Two-sided bounds on the π ionization energies of diketopyrrolopyrrole

Diketopyrrolopyrrole, C₆H₄N₂O₂, has the SMILES O=C1NC=C2C(=O)NC=C12, whose order numbers its heavy atoms. It is held planar, with these (y, z) in Å and their images under (y, z) → (−y, −z): O1 (0.76, 2.88), C2 (0.17, 1.82), N3 (−1.26, 1.70), C4 (−1.69, 0.39), C5 (−0.59, −0.42). Hydrogens lie on the outer bisectors, with N–H = 1.01 Å and C–H = 1.09 Å. Ĥ is the Coulomb Hamiltonian of 8 of its 12 valence π electrons (62 electrons in all are frozen) in 8 orbitals: π₃² π₄² π₅² π₆² of Hartree–Fock (RHF) in 6-31G, and the 4 virtual π combinations closest to the STO-3G space. Its rounded integrals define a finite-basis problem, not the continuum one. Energies are in eV, with totals counted from E(RHF) = −487.926 Eh. The Fock levels are π₃ −13.59, π₄ −13.27 (28% each on O1 and O7), π₅ −10.79 (25% each on C10 and C5), π₆ −8.18 (17% each on C10 and C5), π₇ 2.67 (25% each on C4 and C9), π₈ 5.84 (17% each on C2 and C6), π₉ 9.07 (20% each on C2 and C6) and π₁₀ 10.50 (26% each on C10 and C5). Percentages are uncertified weights of orbitals on atoms and, below, of vectors in excitations i → a of the RHF determinant (only the largest are listed).

ψ is the lowest of 900 ¹Ag states (in C₂h). Bound the vertical ionization energies I₁ ≤ I₂ ≤ …, counted within each symmetry, to ²Bg and ²Au states of C₆H₄N₂O₂⁺ in the same orbitals, with trial spaces of up to n + 1 holes and n particles (1h, 2h1p, …) and sharp floors under higher levels. Bounds are rounded outwards. Widths are taken from the printed bounds; other table entries, intermediate steps and diagnostics use unrounded values.

As exceptions, the intervals for I + ε and comparisons between bounds come from the printed numbers. In the tables, the Ritz value θ₁ is an upper bound, and so is rounded up.

A converged Temple bound fixes ψ's energy at −1.7810. Counted from there, Ritz values θ_j are upper bounds on I_j. Let W be the Gram matrix of their residuals, with W₁₁ = σ₁². Let β_m be level m + 1, rounded down after an untimed diagonalization and proved by a Cholesky factorization, so that I_(m+1) ≥ β_m. If θ_m < β_m, the eigenvalues of the m×m matrix θ_j δ_jk − W_jk/√((β_m − θ_j)(β_m − θ_k)) are lower bounds on I₁ to I_m (Lehmann; Temple for m = 1).

²Bg has 1176 states, beginning with 91% π₆ hole, 69% π₃ hole, 54% π₆² → π₈ and 77% π₅ π₆ → π₇, and β₁ = 12.35, β₂ = 14.61 and β₃ = 14.71. The bare π₆ hole has θ = 8.178 + 1.781, and 27% of its variance is from 2h1p terms; its largest part is 8.8% π₃ π₄ π₆ → π₈ π₉. At 3h2p, θ₁ = 8.330, θ₂ = 12.622, W₁₁ = 3.237, W₂₂ = 7.333 and |W₁₂| = 1.140. Temple gives I₁ ≥ 8.330 − 3.237/(12.35 − 8.330) ≈ 7.52. For m = 2 the diagonal is 8.330 − 3.237/6.280 = 7.81 and 12.622 − 7.333/1.988 = 8.93, and the coupling 1.140/√(6.280×1.988) = 0.323, so I₁ ≥ 7.72 and I₂ ≥ 9.01.
space | size | ms | θ₁ | σ₁ | I₁ ≥ (m = 1) | I₁ ≥ (m = 2) | I₁ ≥ (m = 3) | I₂ without β₁
1h | 2 | 1 | 9.96 | 5.99 | −5.07 | – | – | ≤ 15.38
2h1p | 34 | 2 | 9.29 | 5.10 | 0.79 | −21.48 | – | [4.40, 13.76]
3h2p | 206 | 3 | 8.33 | 1.80 | 7.52 | 7.72 | – | [9.01, 12.63]
4h3p | 588 | 17 | 8.27 | 1.06 | 7.98 | 8.08 | −26.60 | [11.50, 12.41]
5h4p | 970 | 70 | 8.2450 | 0.231 | 8.2319 | 8.2365 | 8.2365 | [12.280, 12.362]
6h5p | 1142 | 110 | 8.2443 | 0.0941 | 8.2420 | 8.2428 | 8.2428 | [12.3493, 12.3590]
At 5h4p, m = 3 is 1.5 times as tight as Temple. At 4h3p, m = 3 is 120 times looser than Temple.

²Au has 1176 states, beginning with 87% π₅ hole, 46% π₄ hole, 47% π₆² → π₇ and 31% π₆² → π₉, and β₁ = 11.82, β₂ = 12.91 and β₃ = 16.43. The bare π₅ hole has θ = 10.789 + 1.781, and 24% of its variance is from 2h1p terms; its largest part is 7.5% π₃ π₄ π₅ → π₈ π₉. At 3h2p, Temple gives I₁ ≥ 10.496 − 2.157²/(11.82 − 10.496) > 6.97.
space | size | ms | θ₁ | σ₁ | I₁ ≥ (m = 1) | I₁ ≥ (m = 2) | I₁ ≥ (m = 3) | I₂ without β₁
1h | 2 | 1 | 12.57 | 6.47 | – | – | – | ≤ 15.05
2h1p | 34 | 2 | 11.78 | 5.58 | −693 | – | 0.53 | [4.33, 13.17]
3h2p | 206 | 3 | 10.50 | 2.16 | 6.97 | −0.42 | 8.15 | [9.70, 12.17]
4h3p | 588 | 15 | 10.42 | 1.49 | 8.83 | 9.51 | 10.04 | [11.51, 11.87]
5h4p | 970 | 68 | 10.365 | 0.320 | 10.294 | 10.324 | 10.347 | [11.783, 11.834]
6h5p | 1142 | 110 | 10.3634 | 0.171 | 10.3433 | 10.3519 | 10.3585 | [11.8272, 11.8300]
At 2h1p, m = 3 is 63 times as tight as Temple. At 3h2p, m = 2 is 3.1 times looser than Temple.

The best bounds, including those from β, compare with Koopmans' theorem (ε is the Fock level, as rounded) as follows, for the distinct tabulated levels enclosed to within 2 eV:
state | largest part | I | width/I | Koopmans' −ε | I + ε
1 ²Bg | 91% π₆ hole | [8.2428, 8.2443] | 0.018% | 8.18 | [0.0628, 0.0643]
1 ²Au | 87% π₅ hole | [10.3585, 10.3634] | 0.047% | 10.79 | [−0.4315, −0.4266]
2 ²Au | 46% π₄ hole | [11.8272, 11.8300] | 0.024% | – | –
2 ²Bg | 69% π₃ hole | [12.35, 12.3590] | 0.073% | 13.59 | [−1.2400, −1.2310]